Cutting planes from counting electrons and coupling spins: 7 electrons in 7 orbitals of CrH(NO)⁺

CrH(NO)⁺, linear at the metal. It lies along z. Bond lengths in Å: N–O 1.17. We keep 7 electrons in 7 localized ROHF/def2-SVP orbitals of the quartet, and freeze the other 32. Filled in the mean field: 1 = π(N–O), 2 = dxz(Cr). Half filled: 3 = π*(N–O), 4 = d(Cr), 5 = dxy(Cr). Empty: 6 = π*′(N–O), 7 = dyz(Cr).

H = Σ h_pq E_pq + ½ Σ (pq|rs)(E_pq E_rs − δ_qr E_ps), where E_pq = a_p†a_q + b_p†b_q, and a and b annihilate up and down electrons. Our bounds are for this finite model, defined by these rounded integrals, with h_pq = h_qp, (pq|rs) = (qp|rs) = (rs|pq) and all others zero. All energies are in millihartree.
h11 = −3003, h22 = −3508, h33 = −2875, h44 = −3531, h55 = −3585, h66 = −2815, h77 = −3432, h12 = 20, h16 = −88, h26 = −187, h37 = 179
(11|11) = 632, (11|22) = 247, (11|33) = 533, (11|44) = 212, (11|55) = 211, (11|66) = 538, (11|77) = 241, (22|22) = 678, (22|33) = 285, (22|44) = 658, (22|55) = 681, (22|66) = 351, (22|77) = 636, (33|33) = 553, (33|44) = 258, (33|55) = 256, (33|66) = 496, (33|77) = 288, (44|44) = 780, (44|55) = 753, (44|66) = 308, (44|77) = 695, (55|55) = 814, (55|66) = 309, (55|77) = 693, (66|66) = 580, (66|77) = 338, (77|77) = 698
(12|12) = 13, (13|13) = 18, (16|16) = 160, (17|17) = 1, (23|23) = 4, (24|24) = 29, (25|25) = 27, (26|26) = 76, (27|27) = 24, (34|34) = 3, (35|35) = 2, (36|36) = 18, (37|37) = 41, (45|45) = 22, (46|46) = 4, (47|47) = 21, (56|56) = 4, (57|57) = 28, (67|67) = 6
(11|12) = 9, (11|16) = −89, (11|26) = −89, (11|37) = 74, (22|12) = 8, (22|16) = 64, (22|26) = 124, (22|37) = −74, (33|12) = 2, (33|16) = −48, (33|26) = −67, (33|37) = 69, (44|12) = 13, (44|16) = 54, (44|26) = 135, (44|37) = −95, (55|12) = 14, (55|16) = 55, (55|26) = 143, (55|37) = −95, (66|12) = −20, (66|16) = 40, (66|26) = −75, (66|37) = 57, (77|12) = 8, (77|16) = 60, (77|26) = 116, (77|37) = −85
(12|16) = −40, (12|26) = 15, (12|37) = −5, (13|17) = 4, (13|36) = −6, (14|24) = 2, (14|46) = 1, (14|57) = 1, (15|25) = 2, (15|56) = 1, (16|26) = −3, (16|37) = −9, (17|23) = −1, (17|27) = 1, (17|36) = 1, (17|67) = 2, (23|27) = −5, (23|36) = −5, (23|45) = 2, (23|67) = −4, (24|35) = −3, (24|46) = 10, (24|57) = 13, (25|34) = 2, (25|47) = −8, (25|56) = 10, (26|37) = −46, (27|36) = −3, (27|45) = −7, (27|67) = 8, (34|47) = −5, (35|46) = −1, (35|57) = −6, (36|67) = 5, (45|67) = −3, (46|57) = 5, (47|56) = −3

How far can a lower bound on the energy E of the lowest quartet be raised by linear inequalities that can be derived by hand, with no new matrix conditions? The variational 2-RDM (two-electron reduced density matrix) lower bound, or bootstrap, is a semidefinite program. Its unknowns are the one- and two-body moments (expectation values), and it minimizes ⟨H⟩ under conditions that the true state meets. The moments that it finds, the minimizer, need not be those of any state. They can be taken real, and averaged over spin rotations and the changes of orbitals' signs that leave H unchanged. For an open shell, averaging over rotations makes the program smaller but the bound weaker. We start with the sum rules ⟨N⟩ = 7, ⟨E_pq N⟩ = 7⟨E_pq⟩ and ⟨S²⟩ = 15/4, and with ⟨O†O⟩ ≥ 0 for every O that removes two electrons (the P condition), adds two (Q) or moves one (G). At each step we try several further conditions, and keep the cheapest that gains at least three quarters as much as the best.

For orbital 1, say, α1 = a1†a1, β1 = b1†b1, α1′ = 1 − α1, n1 = E11, m1 = 2 − n1, q1 = n1 − 1, S1 is its spin, and s1 and d1 project on single and double occupation. A configuration lists the number of electrons in each orbital. The upper bound comes from a truncated configuration-interaction (CI) trial state, here CI in the configurations 2111101, 2121100, 0111121, 1221100, 1211101, 0121120, 1121110, 1111111, 2001112, 2021110, 0211111 and 2101102, at −14534.322. Its main configurations, with their weights rounded down, are 2111101 61.6%, 2121100 28.9%, 0111121 2.1%, 1221100 1.6%, 0121120 1.2%, 1211101 1.1%. We build several such states with the help of full CI, which is affordable here, and pick one with a small error. Full CI also guides the search, by showing how much is left to gain. Numbers are computed in floating point unless they are called proved. Proved bounds are rounded outwards. Unproved energies and gains can be off by 1 in their last digit, as we round them so that they add up. Working uses the printed numbers, an expectation value given without working uses the unrounded moments, and a 0 may be a small number rounded.

Step 1. P, Q and G give −14573.412, which leaves a gap of 39.090. We show a few of the moments, rounded, in units of 10⁻³. We mostly pick ones that differ a lot from the trial state's, or that a test below depends on.
moment | meaning | trial state | minimizer
d6 | π*′(N–O) doubly occupied | 34 | 56
q2 | excess electrons in dxz(Cr) | 23 | 182
m1n6 | holes in π(N–O) times electrons in π*′(N–O) | 158 | 236
S2·S6 | spin correlation of dxz(Cr) and π*′(N–O) | −1 | −75
S3·S4 | spin correlation of π*(N–O) and d(Cr) | −181 | −52
S5·S6 | spin correlation of dxy(Cr) and π*′(N–O) | 3 | −72
E62 | an electron from dxz(Cr) to π*′(N–O) | 12 | −130
Against the trial state, the minimizer changes the terms of H that move no electrons by +22.25. Among the others, it saves most on moving an electron from dxz(Cr) to π*′(N–O) (−39.30), then two electrons from dxz(Cr) and π*(N–O) to π*′(N–O) and dyz(Cr) (−31.82).

To find the numbered tests, we scan thousands of simple inequalities at the minimizer, and pick a few that it breaks, favouring short ones with a large estimated gain.

(1) The spin of π*′(N–O) can't pair fully with dxz(Cr) and dxy(Cr) at once. They have spin j ≤ 1, and its product with a spin ½ is at least −(j + 1)/2. So S6·(S2 + S5) ≥ −s6.
⟨s6 + S2·S6 + S5·S6⟩ = 58 + (−75) + (−72) = −89, which is impossible. The trial state gives 32. Mixing in 89/121 ≈ 74% of the trial state would repair it, so alone it can close at most that much of the gap.

(2) The spin of dxz(Cr) can couple to π*′(N–O) only while that holds one electron, and S2·S6 is −¾ in a singlet and ¼ in a triplet. So S2·S6 ≥ −¾ s6.
⟨¾ s6 + S2·S6⟩ = ¾(58) + (−75) = −31.5, which is impossible. The trial state gives 21.2. So alone it can close at most 31.5/52.7 ≈ 60% of the gap.

(3) X = β2 + β6 − α1′ takes integer values, so X(X − 1) ≥ 0.
⟨½X(X − 1)⟩ = ⟨α1′ − α1′β2 − α1′β6 + β2β6⟩ = 85 − 55 − 54 + 1 = −23, which is impossible. The trial state gives 7.5. So alone it can close at most 23/30.5 ≈ 75% of the gap.

A triangle inequality says that the probabilities of an occupation pattern on three spin orbitals and of its opposite have a nonnegative sum.
A condition's cost is its number of Lagrange multipliers: one for an equation or inequality, and r(r + 1)/2 for each spin block with r rows, which makes 3724 for P, Q and G. Its gain is the rise in the bound when we add it and solve again.
condition | cost | gain
(1) alone | 1 | 0.606
(2) alone | 1 | 0.426
(3) alone | 1 | 1.259
(1), (2) and (3) | 3 | 1.445
(2) for every choice of orbitals | 42 | 0.486
(1) for every choice of orbitals | 105 | 0.945
(3) for every choice of orbitals | 105 | 1.483
all triangle inequalities | 728 | 3.220
We keep all triangle inequalities, and the gap falls to 35.870.

Step 2.
moment | meaning | trial state | minimizer
n7 | electrons in dyz(Cr) | 675 | 589
q2 | excess electrons in dxz(Cr) | 23 | 153
q3n7 | excess electrons in π*(N–O) times electrons in dyz(Cr) | −17 | −92
S3·S4 | spin correlation of π*(N–O) and d(Cr) | −181 | −73
E62 | an electron from dxz(Cr) to π*′(N–O) | 12 | −109

(4) X = q3 + n7, the electrons in π*(N–O) and dyz(Cr) less 1, takes integer values, so X² ≥ X.
⟨X⟩ = ⟨q3 + n7⟩ = 244 + 589 = 833
⟨X²⟩ = ⟨1 + n7 − s3 + 2 d7 + 2 q3n7⟩ = 1000 + 589 − 651 + 2(19) + 2(−92) = 792
⟨½X(X − 1)⟩ = ½(792) − ½(833) = −20.5, which is impossible. The trial state gives 0.

(5) W = 3 S3·S7 − 5 S5·S7 vanishes unless dyz(Cr) has an unpaired electron. If only orbital 3 has one too, W ≥ −9/4, and if only 5 has, W ≥ −5/4. If both have, W is −½ in the quartet and −3 or 4 in the doublets. So W ≥ −3 s7.
⟨3 s7 + 3 S3·S7 − 5 S5·S7⟩ = 3(551) + 3(−366) − 5(143) = −160, which is impossible. The trial state gives 125. So alone it can close at most 160/285 ≈ 56% of the gap.

(6) X = α2 + β2 + α6 + β6 − α1′ − 1 takes integer values, so X(X − 1) ≥ 0.
⟨½X(X − 1)⟩ = ⟨1 + 2 α1′ − α2 − β2 − α6 − β6 − α1′α2 − α1′β2 − α1′α6 − α1′β6 + α2β2 + α2α6 + β2α6 + α2β6 + β2β6 + α6β6⟩ = 1000 + 2(79) − 577 − 577 − 95 − 95 − 43 − 52 − 58 − 49 + 172 + 22 + 54 + 54 + 22 + 47 = −17, which is impossible. The trial state gives 0.

condition | cost | gain
(4) alone | 1 | 0.122
(5) alone | 1 | 0.613
(6) alone | 1 | 0.315
(4), (5) and (6) | 3 | 1.031
(1), (2) and (3) | 3 | 0.036
(4) for every choice of orbitals | 21 | 0.128
(6) for every choice of orbitals | 105 | 0.404
(3) for every choice of orbitals | 105 | 0.000
(5) for every choice of orbitals | 210 | 0.683
The last addition has cut the gain of (1), (2) and (3) from 1.445 to 0.036. We keep (4), (5) and (6), and the gap falls to 34.839.

Step 3.
moment | meaning | trial state | minimizer
S1·S4 | spin correlation of π(N–O) and d(Cr) | 7 | 34
S2·S3 | spin correlation of dxz(Cr) and π*(N–O) | −175 | −48
S3·S5 | spin correlation of π*(N–O) and dxy(Cr) | −197 | −65
S5·S6 | spin correlation of dxy(Cr) and π*′(N–O) | 3 | −79
E62 | an electron from dxz(Cr) to π*′(N–O) | 12 | −145

(7) The spin of π*′(N–O) can't pair fully with dxz(Cr), d(Cr) and dxy(Cr) at once. They have spin j ≤ 3/2. So S6·(S2 + S4 + S5) ≥ −(5/4) s6.
⟨(5/4) s6 + S2·S6 + S4·S6 + S5·S6⟩ = (5/4)(106) + (−79) + (−74) + (−79) = −99.5, which is impossible. The trial state gives 42. So alone it can close at most 99.5/141.5 ≈ 70% of the gap.

(8) While π*′(N–O) holds one electron, the other orbitals have spin 1 or 2, to make 3/2 in all. Then S6·S = ½(S² + S6² − (S − S6)²) is 5/4 or −¾. So S6·S ≥ −¾ s6.
⟨S6·S⟩ = ⟨¾ s6 + S1·S6 + S2·S6 + S3·S6 + S4·S6 + S5·S6 + S6·S7⟩ = ¾(106) + (−15) + (−79) + 18 + (−74) + (−79) + (−24) = −173.5
⟨¾ s6 + S6·S⟩ = ¾(106) + (−173.5) = −94, which is impossible. The trial state gives 38. So alone it can close at most 94/132 ≈ 71% of the gap.

(9) The spin of d(Cr) can couple to π(N–O) only while that holds one electron. So S1·S4 ≤ ¼ s1.
⟨¼ s1 − S1·S4⟩ = ¼(55) − 34 = −20.25, which is impossible. The trial state gives 3.9. So alone it can close at most 20.25/24.15 ≈ 84% of the gap.

condition | cost | gain
(7) alone | 1 | 0.366
(8) alone | 1 | 0.278
(9) alone | 1 | 0.058
(1), (2) and (3) | 3 | 0.216
(8) for every choice of orbitals | 7 | 0.278
(9) for every choice of orbitals | 42 | 0.131
(3) for every choice of orbitals | 105 | 0.000
We keep (7) alone, and the gap falls to 34.473.

In one more step we solve with 8 conditions, but the one that we would keep narrows the gap by under 1%. We stop without it.

Erdahl's T1 condition is ⟨O†O + OO†⟩ ≥ 0 for any sum O of products of three annihilators. The three-body terms cancel. T2 is like T1, but for products of a creator followed by two annihilators. T2′ extends T2 by letting each of its two squares add its own single annihilators, on any of the same orbitals, to O.
These three additions cost 732, and close 12% of the gap. Leaving out each addition in turn would lose 1.771, 1.286 and 0.366. For comparison, P, Q and G would leave 20.264 with all of T1 at a cost of 6958, or 11.396 with all of T2′ at a cost of 74781. On top of all of T2′, our inequalities would still gain 0.230, so it doesn't imply them all.

For the member of the multiplet with Sz = S, which S₊ annihilates, instead of the average over rotations, P, Q and G alone would cost 10675 and leave an energy gap of 15.549.

For the conditions that we kept, the Lagrange multipliers write H as a constant plus terms with nonnegative expectation values (a sum-of-squares certificate, too long to print). Rounding them and the trial state, checking in exact arithmetic and rounding the result outwards proves −14568.795 ≤ E ≤ −14534.321.
Evaluating the certificate in the trial state shows where the remaining gap is, rounded so as to add up: 4.127 in P, 3.776 in Q, 24.222 in G, 1.148 in all triangle inequalities, 0.913 in (4), (5) and (6) and 0.287 in (7). Full CI gives −14538.276, so 3.954 of the gap is the trial state's own error.